Bosons with frustrated hopping on the triangular bilayer at filling 2/3

Each site of the infinite triangular bilayer (one layer directly above the other) holds any number of bosons, n = b†b. A site has 6 in-plane bonds and 1 interlayer bond.
H = Σ_in-plane K_ij + Σ_interlayer K_ij + Σ u_i, with K_ij = b_i†b_j + h.c. and u = 10n(n − 1).
Bound e, the lowest energy per site at mean density ⟨n⟩ = 2/3.

Bounds and percentage ranges are rounded outwards (lower ends down, upper ends up). Gaps and other percentages come from the printed numbers.

Anderson's bound writes H as a sum of overlapping cluster Hamiltonians h, each at least its lowest level. A chemical potential handles the density: replacing u by v = u + 0.2n shifts e by 2/15. Each h conserves N = Σ n, so small N can be diagonalized (levels at or near the minimum are rounded down, to certified floors). For the tail of large N, h is bounded by a sum of one-site floors, since ±K_ij ≤ n_i + n_j.
An in-plane bond has h = K₁₂ + (1/7)(v₁ + v₂). On |0, 2⟩, |1, 1⟩, |2, 0⟩ it is [102/35, √2, 0; √2, 2/35, √2; 0, √2, 102/35]. For N = 0…2 the lowest levels are 0, −0.9715, −0.9721. For whole n the floor is (10/7)n² − 2.4n ≥ 2n − 108/35 on each end, so h ≥ 2N − 216/35, which is at least −0.1715 from N = 3 on.
An interlayer bond has the same h as an in-plane bond.
So e ≥ −2/15 + 3 × (−0.9721) + 1/2 × (−0.9721) ≥ −3.536.

Trial states bound e from above. The best Gutzwiller product of one-site states that was found has probabilities P(0), P(1), … ≈ 0.351, 0.632, 0.017, <0.001, … with |⟨b⟩| = 0.62; its phases are optimized over a 6-site cell. From its unrounded amplitudes, on-site energy 0.351 and hopping −1.541 give e ≤ −1.190. Products of clusters of 2 sites, holding 1/9 of the in-plane bonds and 1/3 of the interlayer bonds, give −1.208. Those of 3 sites, holding 1/3 of the in-plane bonds, give −1.217. Those of 4 sites, holding 1/3 of the in-plane bonds and 1/3 of the interlayer bonds, give −1.226.

In the table, a cluster's bonds first have equal weights within a class, each with its share of its ends. Then each u, n and bond gets its own weight. The chemical potential is optimized for every entry. Sectors up to the listed N (lower for a row's smaller clusters) are certified one by one. Gaps from the reweighted bounds to −1.226 are relative to T = 1.57, the size of the hopping energy in the cluster product.
clusters | sites | N ≤ | states in the largest sector | e ≥ (equal) | e ≥ (reweighted) | gap | seconds
bonds | 2, 2 | 24 | 25 | −3.535 | −3.535 | 147% | 0.3
pairs of adjacent bonds of one class + interlayer bonds | 3, 2 | 5 | 21 | −3.442 | −3.431 | 140% | 0.1
triangles + interlayer bonds | 3, 2 | 5 | 21 | −1.791 | −1.767 | 34% | 0.09
two triangles on one bond + interlayer bonds | 4, 2 | 7 | 120 | −2.106 | −1.677 | 29% | 0.3

Once averaged over the lattice's symmetries, a state has the same ⟨n⟩, ⟨u⟩ and ⟨K⟩ throughout each class, and reweighting exploits that. The optimum of the equally weighted two triangles on one bond + interlayer bonds has these uncertified averages:
part | averages | its best share of the class's u or K
α: 2 sites of degree 2 | ⟨n⟩ = 0.69, ⟨u⟩ = 0.82 | 0.28
β: 2 sites of degree 3 | ⟨n⟩ = 0.70, ⟨u⟩ = 0.21 | 0.46
4 in-plane bonds α–β | ⟨K⟩ = −0.96 | 0.67
1 in-plane bond β–β | ⟨K⟩ = 0.52 | 0.33
γ: 2 sites of degree 1 | ⟨n⟩ = 0.50, ⟨u⟩ = 0.00 | 0.26
1 interlayer bond γ–γ | ⟨K⟩ = −1.00 | 1.00
After reweighting, ⟨u⟩ = 0.35 on sites, ⟨K⟩ = −0.50 on in-plane bonds and ⟨K⟩ = −1.08 on interlayer bonds. Leaving the weights of n, of u or of the bonds unoptimized gives −1.718, −1.699 or −2.029. With all weights free, also making equivalent sites agree on every P(n) up to n = 4 gives −1.676. Thus −1.676 ≤ e ≤ −1.226, and the Gutzwiller bound is too high by 2.2% to 31% of T.

With the hopping scaled by s, using reweighted two triangles on one bond + interlayer bonds:
s | e ≥ | Gutzwiller e ≤ | its largest |⟨b⟩|
1/4 | −0.338 | −0.238 | 0.50
1/2 | −0.737 | −0.512 | 0.54
3/4 | −1.187 | −0.828 | 0.58
5/4 | −2.199 | −1.597 | 0.66
3/2 | −2.744 | −2.046 | 0.68
2 | −3.887 | −3.041 | 0.72
As e is concave in s, the true hopping energy at s = 1 is at least (−3.887 + 1.226)/1 = −2.661 and at most (−1.226 + 0.338)/0.75 = −1.184.